A local energy with a node for a well with exponential walls

(a) A particle on the line has H = −d²/dx² + V with V = 2e^(−2x) + e^(2x) (ħ²/2m = 1). E₀ < E₁ < … are its levels. Bound the excited level E₁.
(b) As in (a), with V = 9e^(−2x) + e^(2x).

Bounds are rounded outwards (lower ones down, upper ones up). Gaps and percentages come from the rounded numbers as printed.

(a) Put y = e^(−x) > 0, so that y′ = −y and V = 2y² + 1/y².

Let ξ = P exp(−∫W dx) have one node. States that vanish at ξ's node form a subspace of codimension one, on which Barta's argument works on each side, so E₁ ≥ inf U with U = Hξ/ξ = V + W′ − W² + (2WP′ − P″)/P. W is chosen to cancel the pole, and primes mean d/dx.

Take P = y − 1 and W = 5/(6y) − 4y/3. Then
  2WP′ − P″ = 8y²/3 − y − 5/3 = (8y/3 + 5/3)(y − 1)
  V + W′ − W² = 2y²/9 + 4y/3 + 20/9 + 5/(6y) + 11/(36y²)
  U = 2y²/9 + 4y + 35/9 + 5/(6y) + 11/(36y²)
  y²(U − 407/48) = 2y⁴/9 + 4y³ − 661y²/144 + 5y/6 + 11/36 = (y − 5/8)²(2y²/9 + 77y/18 + 193/288) + 269/6144 ≥ 0
so E₁ ≥ 407/48 > 8.47.

Take P = y − 4/5 and W = −7y/5 − 3/5 + 122/(125y). Then
  2WP′ − P″ = 14y²/5 + y/5 − 244/125 = (14y/5 + 61/25)(y − 4/5)
  V + W′ − W² = y²/25 − 7y/25 + 1483/625 + 1342/(625y) + 741/(15625y²)
  U = y²/25 + 63y/25 + 3008/625 + 1342/(625y) + 741/(15625y²)
  y²(U − 47/5) = y⁴/25 + 63y³/25 − 2867y²/625 + 1342y/625 + 741/15625 = y(y − 9/10)²(y/25 + 324/125) + 23y²/500 + 149y/3125 + 741/15625 ≥ 0
so E₁ ≥ 47/5 = 9.4.

Upper bound. The eigenvalues of H on any two-dimensional subspace, its Ritz values, lie above E₀ and E₁ in turn. Take φ = y³ e^(−7y/2) and the orthogonal χ = (y − 6/7)φ. Matrix elements are taken as (g, Hh) = ∫(g′h′ + Vgh). Averaging over the normalized φ², ⟨yⁿ⁺¹⟩/⟨yⁿ⟩ = (n + 6)/7, so ⟨1/y²⟩ = 49/20, ⟨1/y⟩ = 7/5, ⟨y⟩ = 6/7, ⟨y²⟩ = 6/7, ⟨y³⟩ = 48/49 and ⟨y⁴⟩ = 432/343. Then
  (φ, Hφ) = ⟨57y²/4 − 21y + 9 + 1/y²⟩ = 171/14 − 18 + 9 + 49/20 = 793/140
  (φ, Hχ) = ⟨57y³/4 − 257y²/7 + 30y − 54/7 + 1/y − 6/(7y²)⟩ = 684/49 − 1542/49 + 180/7 − 54/7 + 7/5 − 21/10 = −103/490
  (χ, Hχ) = ⟨57y⁴/4 − 367y³/7 + 3355y²/49 − 36y + 373/49 − 12/(7y) + 36/(49y²)⟩ = 6156/343 − 17616/343 + 20130/343 − 216/7 + 373/49 − 12/5 + 9/5 = 2456/1715
  ‖χ‖² = ⟨y² − 12y/7 + 36/49⟩ = 6/7 − 72/49 + 36/49 = 6/49
The Ritz values solve (E − 793/140)(E − 1228/105) = 10609/29400, so E₀ ≤ 7291/840 − √((2533/840)² + 10609/29400) < 5.61 and E₁ ≤ 7291/840 + √((2533/840)² + 10609/29400) < 11.76.

So 9.40 ≤ E₁ ≤ 11.76, a gap of 42% of the spacing E₁ − E₀ (5.62). Numerically (uncertified) E₁ ≈ 11.051. On the same scale the lower bounds 8.47 and 9.40 miss it by 46% and 29%, and the upper by 13%.

(b) Put y = e^(−x) > 0, so that y′ = −y and V = 9y² + 1/y².

Take P = y − 2/3 and W = 1/y − 3y. Then
  2WP′ − P″ = 6y² − y − 2 = (6y + 3)(y − 2/3)
  V + W′ − W² = 3y + 6 + 1/y
  U = 9y + 9 + 1/y
  y(U − 15) = 9y² − 6y + 1 = 9(y − 1/3)² ≥ 0
so E₁ ≥ 15.

Take P = y − 7/12 and W = −3y − 5/12 + 35/(36y). Then
  2WP′ − P″ = 6y² − y/6 − 35/18 = (6y + 10/3)(y − 7/12)
  V + W′ − W² = y/2 + 815/144 + 385/(216y) + 71/(1296y²)
  U = 13y/2 + 1295/144 + 385/(216y) + 71/(1296y²)
  y²(U − 95/6) = 13y³/2 − 985y²/144 + 385y/216 + 71/1296 = (13/2)y(y − 11/20)² + (223/720)(y − 1/3)² + 163y/7200 + 11/540 ≥ 0
so E₁ ≥ 95/6 > 15.83.

Upper bound. Take φ = y⁴ e^(−7y) and the orthogonal χ = (y − 4/7)φ. Averaging over the normalized φ², ⟨yⁿ⁺¹⟩/⟨yⁿ⟩ = (n + 8)/14, so ⟨1/y²⟩ = 14/3, ⟨1/y⟩ = 2, ⟨y⟩ = 4/7, ⟨y²⟩ = 18/49, ⟨y³⟩ = 90/343 and ⟨y⁴⟩ = 495/2401. Then
  (φ, Hφ) = ⟨58y² − 56y + 16 + 1/y²⟩ = 1044/49 − 32 + 16 + 14/3 = 1466/147
  (φ, Hχ) = ⟨58y³ − 673y²/7 + 52y − 64/7 + 1/y − 4/(7y²)⟩ = 5220/343 − 12114/343 + 208/7 − 64/7 + 2 − 8/3 = −200/1029
  (χ, Hχ) = ⟨58y⁴ − 954y³/7 + 5681y²/49 − 288y/7 + 305/49 − 8/(7y) + 16/(49y²)⟩ = 28710/2401 − 85860/2401 + 102258/2401 − 1152/49 + 305/49 − 16/7 + 32/21 = 761/1029
  ‖χ‖² = ⟨y² − 8y/7 + 16/49⟩ = 18/49 − 32/49 + 16/49 = 2/49
The Ritz values solve (E − 1466/147)(E − 761/42) = 20000/21609, so E₀ ≤ 2753/196 − √((2395/588)² + 20000/21609) < 9.87 and E₁ ≤ 2753/196 + √((2395/588)² + 20000/21609) < 18.24.

So 15.83 ≤ E₁ ≤ 18.24, a gap of 31% of the spacing E₁ − E₀ (7.82). Numerically (uncertified) E₁ ≈ 17.520. On the same scale the lower bounds 15.00 and 15.83 miss it by 32% and 22%, and the upper by 9.2%.